A bulk donor with spin–orbit coupling along one axis, in a Zeeman field

In effective atomic units, H = ½p² + σ_yp_z − 0.05σ_z − 1/r, with Pauli matrices σ. Enclose E, the lowest level with L_z = m = 0 and odd parity under z → −z combined with σ_z, in the 3D continuum.

Bounds, including intermediate ones, are rounded outwards (lower ones down, upper ones up). Gaps and percentages come from the printed numbers.

Without the attraction, H₀ has the lowest band ½p² − √(p_z² + 0.05²). At its minimum the spin makes an angle with the field whose cosine is 0.05, and the energy is E₀ = −1²/2 − 0.05²/2 = −0.50125.

Absorbing the coupling into a matrix gauge field costs at most 1/2, so the diamagnetic inequality gives E ≥ −0.5 − 0.5 − 0.05 = −1.05. Giving 0.245p² to the attraction puts its lowest level in this sector, n = 1, at −0.5/0.49. Then the band of H₀ − 0.245p² starts at −1²/1.02 − 0.51·0.05²/2 ≥ −0.9811. Together, E ≥ −2.0016. From above, the trial function e^(−λr) with nℓ, spin = 1s, ↓ has ⟨H⟩ = 0.5λ² − λ + 0.05, and λ = 1 gives E ≤ −0.45.

To prove E ≥ ε, show that H − ε has no negative eigenvalue. For a share t of the kinetic energy, write H − ε = [t(p² + λ²)/2 − 1/r] + W. The bracket is diagonal in the Sturmians, which are Coulomb functions with the common exponent λ and ⟨1/r⟩ = 1. Its entries are tλn − 1, with n = radial nodes + ℓ + 1, so only the first few are negative. If W ≥ 0, then W ≥ WP(PWP)⁻¹PW for any projector P (Aronszajn), and with P on a few Sturmians that leaves a finite matrix. For one function φ, with w = ⟨s, Wφ⟩ on each Sturmian s, the determinant changes sign, so that one negative eigenvalue is lifted, if ⟨φ, Wφ⟩ + Σw²/(tλn − 1) < 0. Sturmians left out of a table have w = 0.

Take t = 0.42, λ = 1.5 and ε = −1.37. Then the band of H₀ − 0.21p² starts at −1²/1.16 − 0.58·0.05²/2 ≥ −0.86280. That is at least ε + tλ²/2 = −0.8975, so W ≥ 0. For the single Sturmian φ with nℓ, spin = 1s, ↓,
  Wφ = [0.87/r + 0.245 + σ_yp_z − 0.05σ_z]φ.
The table has each operator's element between s and φ at λ = 1. By scaling, w is their sum with the weights 0.245/1.5 ≈ 0.16333, 1 and −0.05/1.5 ≈ −0.033333, plus 0.87 for s = φ.
s (nℓ, spin) | overlap | σ_yp_z | σ_z | w | tλn − 1 | w²/(tλn − 1)
1s, ↓ | 1 | 0 | −1 | 1.0667 | −0.37 | −3.0753
2s, ↓ | −√2/2 | 0 | √2/2 | −0.13906 | 0.26 | 0.074376
2p, ↑ | 0 | √2/2 | 0 | 0.70711 | 0.26 | 1.9231
The last column and ⟨φ, Wφ⟩ = 1.0667 add up to −0.011 < 0. That lifts the bracket's only negative entry, so E ≥ −1.37.

Now P takes all Sturmians with n ≤ N. The upper bound is Rayleigh–Ritz's in the same shells, with its own λ, and both are checked in interval arithmetic.
N | functions | λ | t | lower | upper | gap/binding | seconds, given λ
1 | 1 | 1.6 | 0.4 | −1.35 | −0.45 | 1.8 | 0.009
2 | 3 | 1.5 | 0.33 | −1.13 | −0.83 | 0.62 | 0.009
3 | 6 | 1.4 | 0.31 | −1.031 | −0.946 | 0.17 | 0.009
5 | 15 | 1.4 | 0.29 | −0.9916 | −0.9858 | 0.012 | 0.009
7 | 28 | 1.4 | 0.289 | −0.98910 | −0.98879 | 6.4e-4 | 0.01
10 | 55 | 1.4 | 0.289 | −0.9889755 | −0.9889722 | 6.8e-6 | 0.02
14 | 105 | 1.4 | 0.28 | −0.9889742072 | −0.9889742010 | 1.3e-8 | 0.02
The binding energy obeys 0.4877242010 ≤ E₀ − E ≤ 0.4877242072, and relative gaps use its lower end. The earlier lower bounds fall short of the best upper one by 13% (diamagnetic inequality), 208% (shared kinetic energy) and 78% (one-function projection).

Perturbation theory from −1/2 adds 0.05 at first order, and −0.5 (ℓ = 1) at second order. Its total, −0.9500, is above the best upper bound by 8.0% of the binding energy.

Keeping only the lowest angular momenta, at N = 7 and the same λ, with t searched afresh:
max ℓ | its weight in ψ at N = 14 (uncertified) | lower | upper
0 | 0.4664 | −1.36 | −0.44
1 | 0.3663 | −1.12 | −0.84
2 | 0.1200 | −1.030 | −0.953
3 | 0.0361 | −1.000 | −0.9798
4 | 0.0085 | −0.9911 | −0.9867

The best Ritz function's moments (uncertified), with the first trial's in brackets, are ⟨1/r⟩ ≈ 0.974 (1.00), ⟨r⟩ ≈ 1.54 (1.50), ⟨σ_yp_z⟩ ≈ −1.02 (0) and ⟨σ_z⟩ ≈ −0.191 (−1.00).

Varying a factor on the coupling:
factor | E₀ | binding at least | at most
0.3 | −53/900 | 0.44572 | 0.44573
0.7 | −0.2476 | 0.47717 | 0.47719
1 | −0.50125 | 0.48772 | 0.48773
1.4 | −0.9806 | 0.49442 | 0.49443

The sector's lowest level of H + gσ_z is concave in g, and its slope is the mean ⟨σ_z⟩. So the chords between lower bounds at ±g and E ≤ −0.9889742010 enclose that mean.
g | lower at g | lower at −g | mean ≥ | ≤
0.01 | −0.9909421053 | −0.9871258505 | −0.197 | −0.184
0.002 | −0.9893582359 | −0.9885949597 | −0.1921 | −0.1896
0.0002 | −0.9890123950 | −0.9889360672 | −0.19097 | −0.19066